Random springs in a harmonic triangular tube: the zero-point energy

Atoms of mass 1 on the infinite triangular tube (three legs, joined by a triangle of rungs at every step) have one displacement x each. A site has 2 leg bonds and 2 rung bonds. A bond costs ½K(x_i − x_j)², with K = 1 (leg) and 3 (rung), and each site has a tether x². Independently, with probability 1/3, each leg bond has its stiffness multiplied by 4.
Bound the quantum ground-state energy per atom, e, with ħ = 1.

Bounds and ranges, including those in percent, are rounded outwards (lower ends down, upper ends up). Gaps and other percentages come from the printed bounds.

Let ξ = 1 or 4 be the factor on a leg bond's stiffness, so that ξ_k = ⟨ξᵏ⟩ = 2, 6, 22, 86. With D the force-constant matrix in mass-weighted coordinates, e = ½ tr √D per atom. This is 1.527843 to 1.527844 if every ξ = 1, and 1.937499 to 1.937500 if every ξ = 4. It is jointly concave in the ξ's and, as a trace norm, jointly convex in their square roots. By Jensen's inequality, the uniform crystal with ξ = 2 gives e ≤ 1.6806, and that with ξ = 16/9 = ⟨√ξ⟩² gives e ≥ 1.6485. Raising one ξ lowers D^(−1/2), and with it the slope of e in any other, so e is also concave in the probability. Two pure domains thus give e ≥ 2/3 × 1.527843 + 1/3 × 1.937499 ≥ 1.6643.

At most μ₀ = 1 mode per atom can have ω > 0. The moments μ_k = tr Dᵏ per atom are sums over closed walks on the springs. Staying on one has the weight K(1/m_i + 1/m_j), and stepping to another at the same atom ±K/m (a tether is a spring with one end fixed). Using one leg bond j times brings a factor ξ_j:
μ₁ = 8 + 2ξ₁ = 12
μ₂ = 82 + 32ξ₁ + 4ξ₂ + 2ξ₁² = 178
μ₃ = 890 + 492ξ₁ + 96ξ₂ + 48ξ₁² + 8ξ₃ + 12ξ₁ξ₂ = 2962
μ₄ = 9766 + 7120ξ₁ + 1824ξ₂ + 1128ξ₁² + 256ξ₃ + 384ξ₁ξ₂ + 16ξ₄ + 32ξ₁ξ₃ + 18ξ₂² + 4ξ₁²ξ₂ = 53230

Now 2e sums ω over the modes, and μ_k sums ω²ᵏ. By Hölder's inequality, e ≤ ½√(μ₀μ₁) ≤ 1.7321 and e ≥ ½√(μ₁³/μ₂) ≥ 1.5578. Polynomials that are nonnegative for ω ≥ 0 and have no odd power beyond ω, summed over the modes, do better:
(ω − 3)²(ω − 4)²(ω² + 14ω + 61) = ω⁶ − 62ω⁴ + 2245ω² − 8232ω + 8784 ≥ 0, so 16464e ≤ 8784μ₀ + 2245μ₁ − 62μ₂ + μ₃, or e ≤ 1.6795.
ω(ω − 4)⁴(ω³ + 16ω² + 92.8ω + 204.8) = ω⁸ − 67.2ω⁶ + 1792ω⁴ − 28672ω² + 52428.8ω ≥ 0, so 104857.6e ≥ 28672μ₁ − 1792μ₂ + 67.2μ₃ − μ₄, or e ≥ 1.6298.

Such polynomials with n double roots need the moments up to μ_2n, and the best roots are Gauss nodes. The moments are exact, from an expansion in the fluctuations of ξ with the listed number of terms.
n | μ_2n/μ_(2n−1) | terms | e ≥ | e ≤ | gap/upper bound | seconds from n − 1 to n
2 | 18.0 | 46 | 1.640 | 1.678 | 2.3% | 0.003
3 | 19.9 | 190 | 1.6608 | 1.6705 | 0.58% | 0.004
4 | 21.1 | 726 | 1.66680 | 1.66956 | 0.17% | 0.006
5 | 21.8 | 2614 | 1.66853 | 1.66934 | 0.049% | 0.01
6 | 22.4 | 9010 | 1.669073 | 1.669298 | 0.013% | 0.04
8 | 23.0 | 98567 | 1.669264 | 1.669285 | 0.0013% | 0.6
9 | 23.3 | 316748 | 1.669277 | 1.669284 | 0.00042% | 2
In all, 1.669277 ≤ e ≤ 1.669284.

The random mixture lies 0.293% to 0.294% above two pure domains. At other probabilities, with n = 10:
probability | μ₁ | μ₂ | e ≥ | e ≤ | excess over domains
0.1 | 10.6 | 136.98 | 1.570812 | 1.570814 | 0.127% to 0.128%
0.25 | 11.5 | 163.125 | 1.634397 | 1.634400 | 0.253% to 0.255%
0.5 | 13 | 208.5 | 1.738125 | 1.738128 | 0.314% to 0.315%
0.75 | 14.5 | 256.125 | 1.839132 | 1.839135 | 0.220% to 0.221%
0.9 | 15.4 | 285.78 | 1.898464 | 1.898467 | 0.101% to 0.102%